Anticommutation bounds for the Kitaev model on a 2×8 grid

With Pauli matrices X, Y, Z on 16 sites, H is the sum of
XᵢXⱼ on i–j = 1–9, 2–10, 3–4, 5–6, 7–15, 11–12, 13–14
YᵢYⱼ on i–j = 1–2, 3–11, 4–5, 6–7, 8–16, 9–10, 12–13, 14–15
ZᵢZⱼ on i–j = 2–3, 4–12, 5–13, 6–14, 7–8, 10–11, 15–16
Bound its lowest eigenvalue E₀.

Bounds are rounded outwards (lower ones down, upper ones up). Percentages come from the printed bounds.

The 22 terms alone give E₀ ≥ −22×1 = −22. If strings P anticommute in pairs, (Σ cP)² = Σ c². Split H into such groups, and add up their minima:
  X₁X₉ + Y₉Y₁₀ ≥ −√2
  X₂X₁₀ + Y₁Y₂ + Z₂Z₃ ≥ −√3
  X₃X₄ + Y₄Y₅ + Z₄Z₁₂ ≥ −√3
  X₅X₆ + Y₆Y₇ + Z₆Z₁₄ ≥ −√3
  X₇X₁₅ + Y₁₄Y₁₅ + Z₁₅Z₁₆ ≥ −√3
  X₁₁X₁₂ + Y₃Y₁₁ + Z₁₀Z₁₁ ≥ −√3
  X₁₃X₁₄ + Y₁₂Y₁₃ + Z₅Z₁₃ ≥ −√3
  Y₈Y₁₆ + Z₇Z₈ ≥ −√2
So E₀ ≥ −2×√2 − 6×√3 ≥ −13.221.

From above, take a stabilizer state with X₁X₉ = Z₂Z₃ = Z₄Z₁₂ = Z₅Z₁₃ = Z₆Z₁₄ = Z₇Z₈ = Z₁₀Z₁₁ = Z₁₅Z₁₆ = −1. The other 14 terms average 0, as each anticommutes with one of these (X₂X₁₀ with Z₂Z₃, X₃X₄ with Z₂Z₃, X₅X₆ with Z₅Z₁₃, X₇X₁₅ with Z₇Z₈, X₁₁X₁₂ with Z₄Z₁₂, X₁₃X₁₄ with Z₅Z₁₃, Y₁Y₂ with X₁X₉, Y₃Y₁₁ with Z₂Z₃, …). So E₀ ≤ −8×1 = −8.

A Lanczos vector on 65,536 states certifies E₀ ≤ −12.86247. Relative to that upper bound, the groups are 2.8% off and the stabilizer state 38%. A moment bound minimizes ⟨H⟩ requiring only ⟨O†O⟩ ≥ 0, for O in the span of 1 and:
  the 48 single Paulis (15 moments after symmetry): no gain over −22
  the 22 terms, knowing only which anticommute (Lovász): E₀ ≥ −13.197, 2.6% off
  the terms, with their true products (128 moments): E₀ ≥ −13.197, 2.6% off
  + all strings on a site or bond (263 moments, 0.1 s): E₀ ≥ −13.197, 2.6% off
  + products of touching terms (540 moments, 0.3 s): E₀ ≥ −12.8700, 0.059% off
  + products of any two terms (2649 moments, 11 s): E₀ ≥ −12.86248, <0.001% off

Uncertified means of each type of term:
term | Lovász | last relaxation | a ground state
XX | −0.596 | −0.584 | −0.584
YY | −0.613 | −0.581 | −0.581
ZZ | −0.589 | −0.591 | −0.591